Temple and Schur bounds for Cr₄ as a square with coupled diagonals

All 4 sites are Cr³⁺ (s = 3/2). H = Σ J Sᵢ·Sⱼ over 6 bonds (model values, cm⁻¹):
J = 11 on 1–2
J = 10 on 1–4, 2–3, 3–4
J = 8 on 1–3, 2–4
Bound E(S), the lowest energy of total spin S, and find the ground state's spin.

Bounds are rounded outwards (lower ones down, upper ones up), and the terms of Schur's sum are rounded up. Errors and differences come from the printed numbers.

With S(…) summing spins, H is H₀ = 8 S₁·S₃ + 8 S₂·S₄ + 10 S(1,3)·S(2,4) plus V = S₁·S₂. If S(1,3) and S(2,4) have spins a and b, H₀ has Kambe's levels ε = −a(a+1) − b(b+1) + 5 S(S+1) − 60. Also S₁·S₂ ≥ −(3/2)×(3/2 + 1) = −3.75.

By Weyl, a sector's nth level is at least its nth ε − 3.75; ρ is this bound for n = 2. Its first Kambe state has ⟨H⟩ = η ≥ E, where each bond of V adds J × projection factors × the dot product of the groups it joins. V's squared elements w to other states follow from 6j symbols, and only nonzero ones are listed. Temple gives E ≥ η − Σw/(ρ − η) if η < ρ. The Schur complement gives E ≥ L if L < ρ and Σ w/(ε − 3.75 − L) ≤ η − L.

S = 0, 4 multiplets: (a, b) = (3, 3) at ε = −84, (2, 2) at −72, (1, 1) at −64, (0, 0) at −60.
  η = −84 + 1×(1/2)×(1/2)×(−12) = −87, and ρ = −75.75.
  To (2, 2) at −72: w = 63/80 = 0.7875
  Temple: E ≥ −87 − 0.7875/11.25 ≥ −87.0700.
  Schur: L = −87.0696 works, as 0.7875/11.3196 ≤ 0.06957 ≤ 0.0696.

S = 1, 9 multiplets: (a, b) = (3, 3) at ε = −74, (2, 3) at −68, (3, 2) at −68, (2, 2) at −62, …
  η = −74 + 1×(1/2)×(1/2)×(−11) = −76.75, and ρ = −71.75.
  To (2, 3) at −68: w = 1/4 = 0.25
  To (3, 2) at −68: w = 1/4 = 0.25
  To (2, 2) at −62: w = 7/10 = 0.7
  Temple: E ≥ −76.75 − 1.2/5 ≥ −76.9900.
  Schur: L = −76.9097 works, as 0.25/5.1597 + 0.25/5.1597 + 0.7/11.1597 ≤ 0.04846 + 0.04846 + 0.06273 = 0.15965 ≤ 0.1597.

Diagonalization certifies −87.058545 ≤ E(0) ≤ −87.058544. Errors from that upper end, relative to η − E ≈ −87 + 87.058544 = 0.058544, with Schur and Ritz keeping the lowest Kambe states exactly:
  Weyl: ≥ −87.75 (1181%)
  Temple: ≥ −87.0700 (20%)
  1 state: ≥ −87.0696 (19%), ≤ −87 (100%)
  2 states: ≥ −87.058619 (0.13%), ≤ −87.05808 (0.79%)
  3 states: ≥ −87.058545 (<0.01%), ≤ −87.058540 (<0.01%)
Second-order perturbation theory, −87 − 0.7875/12 ≈ −87.0656, is too low by 12% of η − E.

For other spins Weyl gives E(2) ≥ −57.75 from (3, 3), E(3) ≥ −27.75 from (3, 3), E(4) ≥ 12.25 from (3, 3), and no less for the rest. So S = 0 is lowest, by between −76.9097 + 87.058544 = 10.148844 and −76.75 + 87.058545 = 10.308545 cm⁻¹.